Ranking eight arrangements of Li₂He₂⁸⁺ at R = 1 bohr

Two electrons (three for doublets and quartets) move in the continuum around fixed charges Z = 3, 3, 2 and 2. In atomic units Ĥ is the sum of h = −∇²/2 − ΣZ/r for each electron and the Coulomb energies among the electrons and among the centres. With R = 1, the shapes are:
(a) He(1), Li(1), Li(2) and He(2) lie on a line in that order, with spacings R, 3R/2 and R (D∞h)
(b) Li(1), He(1), He(2) and Li(2) lie on a line in that order, with spacings R, 3R/2 and R (D∞h)
(c) Li(1), He(1), Li(2) and He(2) lie on a line in that order, with spacings R, 3R/2 and R (C∞v)
(d) Li(1), Li(2), He(1) and He(2) lie on a line in that order, with spacings R, 3R/2 and R (C∞v)
(e) He(1), Li(1), Li(2) and He(2) lie on a line in that order, with spacings R, 2R and R (D∞h)
(f) Li(1), He(1), He(2) and Li(2) lie on a line in that order, with spacings R, 2R and R (D∞h)
(g) Li(1), He(1), Li(2) and He(2) lie on a line in that order, with spacings R, 2R and R (C∞v)
(h) Li(1), Li(2), He(1) and He(2) lie on a line in that order, with spacings R, 2R and R (C∞v)
How are their lowest singlets, triplets, doublets and quartets ordered?

Bounds are rounded outwards (lower ones down, upper ones up). Widths come from the printed bounds.

Each shape's own Coulomb energy, and certified bounds on its lowest one-electron levels, are:

shape | centres' energy | lower bounds on the levels of h
(a) | 2·6/1 + 9/1.5 + 2·6/2.5 + 4/3.5 ≈ 23.943 | 1σg −9.533, 1σu −9.102, 2σg −6.336
(b) | 2·6/1 + 4/1.5 + 2·6/2.5 + 9/3.5 ≈ 22.038 | 1σg −8.501, 1σu −8.433, 2σg −6.812
(c) | 2·6/1 + 6/1.5 + 4/2.5 + 9/2.5 + 6/3.5 ≈ 22.914 | 1σ −9.105, 2σ −8.603, 3σ −6.760
(d) | 4/1 + 9/1 + 6/1.5 + 2·6/2.5 + 6/3.5 ≈ 23.514 | 1σ −9.995, 2σ −8.099, 3σ −7.111
(e) | 2·6/1 + 9/2 + 2·6/3 + 4/4 = 21.5 | 1σg −8.782, 1σu −8.677, 2σg −5.921
(f) | 2·6/1 + 4/2 + 2·6/3 + 9/4 = 20.25 | 1σg −8.171, 1σu −8.158, 2σg −6.176
(g) | 2·6/1 + 6/2 + 4/3 + 9/3 + 6/4 ≈ 20.833 | 1σ −8.601, 2σ −8.282, 3σ −6.218
(h) | 4/1 + 9/1 + 6/2 + 2·6/3 + 6/4 = 21.5 | 1σ −9.634, 2σ −7.745, 3σ −6.606

The electrons' repulsion is positive, so filling those levels gives a lower bound, called bare. Bazley's bound restores part of the repulsion, by the Cauchy–Schwarz inequality 1/r₁₂ ≥ (Q r₁₂ Q)⁻¹ on a set Q of orbital pairs. Correlated Gaussians give the upper bound. If that lies below Bazley's bound ρ on the next level of the same symmetry (or a later one, if several are treated together), their residual, weighted by the inverse kinetic energy, gives a third lower bound (Temple and Lehmann). The lowest singlet has no node and so is totally symmetric, while for other spins the lower bounds are taken over every symmetry and Gaussians are tried in the likeliest. The leading configurations' weights are uncertified. Energies below include the centres' own, unrounded. Each enclosure's width is divided by the difference between the table's highest and lowest upper bounds, and braces group chains of overlapping enclosures.

singlet | lowest found | bare | Bazley | best enclosure | width
(a) | ¹Σg⁺ (1σg)² 79% | 4.876 | 5.782 | [5.8037588, 5.8038283] | 0.0034%
(b) | ¹Σg⁺ (1σg)² 56% | 5.036 | 5.446 | [5.4559500, 5.4560223] | 0.0035%
(c) | ¹Σ⁺ 1σ 2σ 83% | 4.704 | 5.628 | [5.65296, 5.65452] | 0.075%
(d) | ¹Σ⁺ (1σ)² 96% | 3.524 | 4.941 | [5.035657, 5.035818] | 0.0078%
(e) | ¹Σg⁺ (1σg)² 58% | 3.936 | 4.497 | [4.5085405, 4.5085854] | 0.0022%
(f) | ¹Σg⁺ (1σg)² 51% | 3.908 | 4.206 | [4.2097749, 4.2098040] | 0.0014%
(g) | ¹Σ⁺ 1σ 2σ 98% | 3.631 | 4.303 | [4.357467, 4.357956] | 0.024%
(h) | ¹Σ⁺ (1σ)² 97% | 2.232 | 3.615 | [3.7350004, 3.7350999] | 0.0048%

So (h) < (f) < (g) < (e) < (d) < (b) < (c) < (a), with (h) the lowest of these by at least 0.4746750. Of 28 comparisons with the upper bounds, the bare bounds settle 15, Bazley's 28 and the best 28. Without the centres' energy the order is (d) < (a) < (h) < (c) < (e) < (b) < (g) < (f).

triplet | lowest found | bare | Bazley | best enclosure | width
(a) | ³Σu⁺ 1σg 1σu over 99% | 5.307 | 5.929 | [5.9387856, 5.9387995] | 0.00065%
(b) | ³Σu⁺ 1σg 1σu over 99% | 5.104 | 5.450 | [5.4597333, 5.4597644] | 0.0015%
(c) | ³Σ⁺ 1σ 2σ over 99% | 5.206 | 5.657 | [5.679226, 5.679447] | 0.010%
(d) | ³Σ⁺ 1σ 2σ 97% | 5.420 | 6.312 | [6.33629, 6.33744] | 0.054%
(e) | ³Σu⁺ 1σg 1σu over 99% | 4.041 | 4.506 | [4.5172666, 4.5172780] | 0.00054%
(f) | ³Σu⁺ 1σg 1σu over 99% | 3.921 | 4.206 | [4.2099348, 4.2099469] | 0.00057%
(g) | ³Σ⁺ 1σ 2σ over 99% | 3.950 | 4.304 | [4.358960, 4.359097] | 0.0064%
(h) | ³Σ⁺ 1σ 2σ 99% | 4.121 | 5.027 | [5.079990, 5.080537] | 0.026%

So (f) < (g) < (e) < (h) < (b) < (c) < (a) < (d), with (f) the lowest of these by at least 0.1490131. Of 28 comparisons with the upper bounds, the bare bounds settle 16, Bazley's 28 and the best 28. Without the centres' energy the order is (a) < (c) < (d) < (e) < (b) < (g) < (h) < (f).

doublet | lowest found | bare | Bazley | best enclosure | width
(a) | ²Σu⁺ | −4.226 | −1.396 | [−1.2913, −1.2498] | 4.5%
(e) | ²Σu⁺ | −4.741 | −2.271 | [−2.1595, −2.1188] | 4.4%
(g) | ²Σ⁺ | −4.651 | −2.443 | [−2.250, −2.180] | 7.5%
(h) | ²Σ⁺ | −5.513 | −2.248 | [−2.248, −2.108] | 15%

No doublet was sought for (b), (c), (d) or (f). For the others {(g), (h), (e)} < (a). Within braces, (g) lies below (e). Of 6 comparisons with the upper bounds, the bare bounds settle 0, Bazley's 3 and the best 4. Without the centres' energy the order is (a) < {(h), (e)} < (g).

quartet | lowest found | bare | Bazley | best enclosure | width
(a) | ⁴Σu⁺ | −1.029 | 0.953 | [0.9541, 1.0011] | 2.7%
(e) | ⁴Σu⁺ | −1.880 | −0.158 | [−0.158, −0.1049] | 3.0%
(g) | ⁴Σ⁺ | −2.268 | −0.652 | [−0.652, −0.533] | 6.8%
(h) | ⁴Σ⁺ | −2.485 | −0.814 | [−0.7659, −0.7459] | 1.1%

No quartet was sought for (b), (c), (d) or (f). For the others (h) < (g) < (e) < (a), with (h) the lowest of these by at least 0.0939. Of 6 comparisons with the upper bounds, the bare bounds settle 0, Bazley's 6 and the best 6. Without the centres' energy the order is (a) < (h) < (e) < (g).